Lower bounds from spin-reflection positivity for a C₈H₈ hydrocarbon with one square in the Pariser–Parr–Pople model

The molecule is C₈H₈, with the SMILES C=CC1=C(C=C)C=C1. Its eight carbons, numbered in that order, have one π orbital each, and the eight bonds are 1–2–3–4–5–6, 7–8, 3–8 and 4–7. The Hamiltonian is H = −Σ tᵢⱼhᵢⱼ + U Σ nᵢ↑nᵢ↓ + Σ Vᵢⱼ(nᵢ − 1)(nⱼ − 1), where hᵢⱼ = Σσ (c†ᵢσ cⱼσ + h.c.) hops along a bond. The hopping tᵢⱼ is 2.6 eV on 1–2 and 5–6, 2.2 eV on 2–3 and 4–5, and 2.4 eV on the other bonds, with U = 8 eV. The geometry is idealized as flat, with bonds of 1.4 Å, regular rings, radial bonds from the rings and 120° angles in the chains; 1–2–3–4 and 3–4–5–6 are trans. The last sum has each pair of atoms once. At r Å apart, Vᵢⱼ is the screened form U/(2√(1 + 0.6117r²)) rounded to 0.01 eV, which at the shortest distances gives 2.70 eV at 1.40 Å, 2.17 eV at 1.98 Å and 1.87 eV at 2.42 Å.

E(M) is the lowest energy of this finite lattice model with eight π electrons and Sᶻ = M, that is, with total spin at least M. We certify these energies and the spin gap.

Bounds are rounded outwards (lower ones down, upper ones up), unless marked ≈. Differences and percentages come from the printed numbers, and errors marked < are rounded up.

Atoms 1, 3, 5 and 7 form one sublattice, against four in the other, and we start from half the difference, M = 0. Exchange particles and holes for the down spins, with a sign on one sublattice. A state becomes a 70×70 matrix W, indexed by the occupations a of four up electrons and b of four down holes. H acts as L(W) = TW + WT + D∘W, where T is the spinless hopping, ∘ multiplies entries, and D(a, b) = ½Σᵢⱼ Vᵢⱼ(aᵢ − bᵢ)(aⱼ − bⱼ) with Vᵢᵢ = 8 eV. Moving one electron from atom 1 to 2 costs D = 8 − 2.7 = 5.3 eV. The matrix V has no eigenvalue below 4.60 eV, so the cross term −a·Vb is minus a Gram matrix.

Replacing a Hermitian W by |W| can't raise that term and changes no other, so some lowest state has W₀ ⪰ 0 (Lieb). If W ≻ 0 and L(W) ⪰ eW, then E(0) tr(W₀W) = tr(W₀L(W)) ≥ e tr(W₀W). This matrix form of Barta's bound needs only 70×70 factorizations for 4,900 amplitudes. The Hückel levels are ±5.444, ±3.185, ±2.541 and 0 (twice) eV. W = 1 has L(W) = 2T, so the lowest four give e ≈ 2×(−11.170) = −22.340 eV. The best determinant found gives −13.14838 eV and a converged Lanczos vector −14.48474 eV. Errors below are measured from the latter, as shares of the correlation energy between the two, 1.33636 eV.

The matrix exp(−βT) is a projected spin-density-wave state, and multiplying its entries by exp(−gD), a Jastrow factor, keeps it positive (β and g are in 1/eV). With tr W² = 1 and δ = 10⁻⁷ added to the diagonal, the largest e and the Rayleigh quotient bracket E(0) (a dash is below −100):

β | g = 0 | g = 0.02 | g = 0.05 | g = 0.07 | g = 0.1
0.2 | [−16.1, −12.3] | [−16.3, −11.9] | [−16.8, −11.1] | [−17.2, −10.4] | [−17.7, −9.4]
0.4 | [–, −13.57] | [−40, −13.86] | [−15.37, −13.89] | [−15.31, −13.68] | [−16.0, −13.0]
0.5 | [–, −13.3] | [−62, −13.84] | [−19.2, −14.16] | [−15.10, −14.11] | [−15.7, −13.71]
1 | [–, −12.5] | [–, −13.3] | [−37, −14.07] | [−26, −14.30] | [−20.6, −14.25]
2 | [–, −12.2] | [–, −13.0] | [−58, −13.91] | [−48, −14.19] | [−42, −14.22]
5 | [–, −12.2] | [–, −13.0] | [−80, −13.90] | [−63, −14.18] | [−50, −14.22]

The best lower bound here, at β = 0.5 and g = 0.07, errs by 46%, and the best upper bound, at β = 1 and g = 0.07, by 14%. The latter state's own lower bound is worse than that of W = 1. Lanczos vectors grown from W = 1 needn't be positive, so δ is tuned for their lower bounds.

steps | least eigenvalue of W | δ | E(0) ≥ | error | E(0) ≤ | error
4 | −0.02 | 0.1 | −16.27 | 134% | −13.111 | 103%
8 | −0.01 | 0.03 | −15.50 | 76% | −14.429 | 4.2%
12 | −10⁻⁴ | 0.003 | −14.64 | 12% | −14.4837 | 0.078%
16 | 10⁻⁴ | 0.001 | −14.519 | 2.6% | −14.48471 | 0.0022%
24 | 10⁻⁴ | 3×10⁻⁵ | −14.4873 | 0.19% | −14.48474 | <0.0008%

After 56 Lanczos steps, W's eigenvalues begin 0.654, 0.651, 0.162, 0.157 and 0.141. With δ = 10⁻⁷ it proves −14.48475 ≤ E(0) ≤ −14.48474 eV, in 0.04 s. Other sectors go the same way.

M | size of W | free electrons | E(M) ≥ | E(M) ≤ | E(M) − E(M − 1)
0 | 70 | −22.340 | −14.4848 | −14.4847 | –
1 | 56 | −22.340 | −14.1439 | −14.1438 | [0.3408, 0.3410]
2 | 28 | −17.258 | −10.7966 | −10.7965 | [3.3472, 3.3474]
3 | 8 | −10.888 | −6.9737 | −6.9736 | [3.8228, 3.8230]
4 | 1 | 0.000 | 0.0000 | 0.0000 | [6.9736, 6.9737]

So the ground state is a singlet, and the lowest state of higher spin is 0.3408 to 0.3410 eV above it, against 0.000 eV for free electrons.